A strict-correlation bound on the ground state of six electrons hopping on 12 sites of a square lattice

A finite lattice model has six spin-polarized electrons, at most one per site. The sites are A (2,0), B (0,1), C (1,1), D (2,1), E (3,1), F (1,2), G (2,2), H (3,2), J (1,3), K (2,3), L (3,3), M (2,4):

      A
  B C D E
    F G H
    J K L
      M

The screened pair energy 100 exp(−r/3)/r is rounded to w = 72, 44, 26, 21, 14, 12, 11, 8, 7 at squared distances r² = 1, 2, 4, 5, 8, 9, 10, 13, 16. A trap 4r² around G gives the rounded site energies v = A 16, B 20, C 8, D 4, E 8, F 4, G 0, H 4, J 8, K 4, L 8, M 16. With n_i counting the particles on site i, the Hamiltonian is Ĥ = T + Σ v_i n_i + W, where W is the total repulsion and T hops with amplitude −t = −10 along the bonds AD, BC, CD, CF, DE, DG, EH, FG, FJ, GH, GK, HL, JK, KL, KM. E₀ is its lowest eigenvalue.

Bounds are rounded outwards (lower ones down, upper ones up). Gaps come from the printed numbers.

The pair energies are
   B  C  D  E  F  G  H  J  K  L  M
A 21 44 72 44 21 26 21 11 12 11  7
B    72 26 12 44 21 11 21 14  8  8
C       72 26 72 44 21 26 21 14 11
D          72 44 72 44 21 26 21 12
E             21 44 72 14 21 26 11
F                72 26 72 44 21 21
G                   72 44 72 44 26
H                      21 44 72 21
J                         72 26 44
K                            72 72
L                               44

Upper bounds. Without hopping, the best configuration (list of occupied sites) is ABEJLM, with repulsion 308 and site energy 76, so E₀ ≤ 384. A trial vector from diagonalizing 924 states gives E₀ ≤ 360.13, with ⟨n⟩ = A 0.97, B 0.96, C 0.05, D 0.07, E 0.90, F 0.31, G 0.03, H 0.13, J 0.65, K 0.06, L 0.90, M 0.98 (rounding makes them total 6.01). Gaps are relative to the 23.87 that hopping gains.

Lower bounds. For any potential u, Ĥ = (T + Σ (v_i + u_i) n_i) + (W − Σ u_i n_i). The first part describes free fermions, and is at least the sum of its lowest filled levels, which are rounded down here. The second is classical, and is at least its minimum over the 924 configurations.
1. Take u = 0. The filled levels sum to −25.31 − 10.91 − 8.65 + 0.70 + 2.94 + 6.47 = −34.76. The classical minimum is 308, at ABEJLM. So E₀ ≥ 273.24 (gap 364%).
2. Take u = −v, which leaves bare hopping. The filled levels sum to −29.44 − 18.02 − 14.98 − 7.04 − 5.94 + 0.00 = −75.42. The classical minimum is 308 + 76 = 384, at ABEJLM. So E₀ ≥ 308.58 (gap 216%).
3. Take the mean field of the trial occupations, Σ_{j≠i} w_ij ⟨n_j⟩, rounded and shifted: u = (20, 0, 126, 149, 40, 101, 140, 130, 61, 169, 43, 26). The filled levels sum to 19.11 + 35.06 + 41.12 + 45.58 + 49.43 + 65.36 = 255.66. The classical minimum is 551 − 701 = −150, at CDFHKM. So E₀ ≥ 105.66 (gap 1066%).
4. Maximize over u, which is Kohn–Sham theory with the strictly correlated functional, and round: u = (0, 1, 52, 58, 26, 39, 72, 54, 27, 72, 33, 7). The filled levels sum to 13.25 + 17.98 + 20.11 + 24.75 + 27.49 + 36.21 = 139.79. The classical minimum is 400 − 186 = 214, at ABCHKM (tied with 9 others). So E₀ ≥ 353.79 (gap 27%).

Before u is rounded, mixtures of the free ground states and of the classical minima share one density, A 0.96, B 0.94, C 0.10, D 0.13, E 0.80, F 0.37, G 0.05, H 0.20, J 0.57, K 0.10, L 0.80, M 0.97 (uncertified; rounding makes them total 5.99). The determinant of the filled levels is itself a trial state, with energy at most 364.6. The gap of 6.34 has two sources: the trial vector lies 2.23 above step 4's sum of levels and 4.11 above its classical minimum. Eight of the vector's likeliest configurations are
configuration | repulsion W | Σu | W − Σu above its minimum | probability
ABEJLM | 308 | 94 | 0 | 0.456
ABEFLM | 320 | 106 | 0 | 0.237
ABEHJM | 339 | 115 | 10 | 0.045
ABHJLM | 347 | 122 | 11 | 0.030
ACEJLM | 359 | 145 | 0 | 0.025
ABDJLM | 353 | 126 | 13 | 0.024
BDEJLM | 366 | 152 | 0 | 0.019
ABFHLM | 357 | 134 | 9 | 0.017

Changing the hopping, with u optimized anew and each gap relative to that hopping's gain:
t | E₀ ≥, with u = 0 | E₀ ≥, best u | E₀ ≤ | gap
2 | 325.5 | 382.533 | 382.804 | 23%
5 | 307.5 | 375.31 | 377.11 | 26%
10 | 273.2 | 353.79 | 360.13 | 27%
15 | 237.2 | 325.74 | 336.91 | 24%
50 | −23.9 | 88.89 | 113.20 | 9.0%
200 | −1153.8 | −1024.62 | −991.51 | 2.4%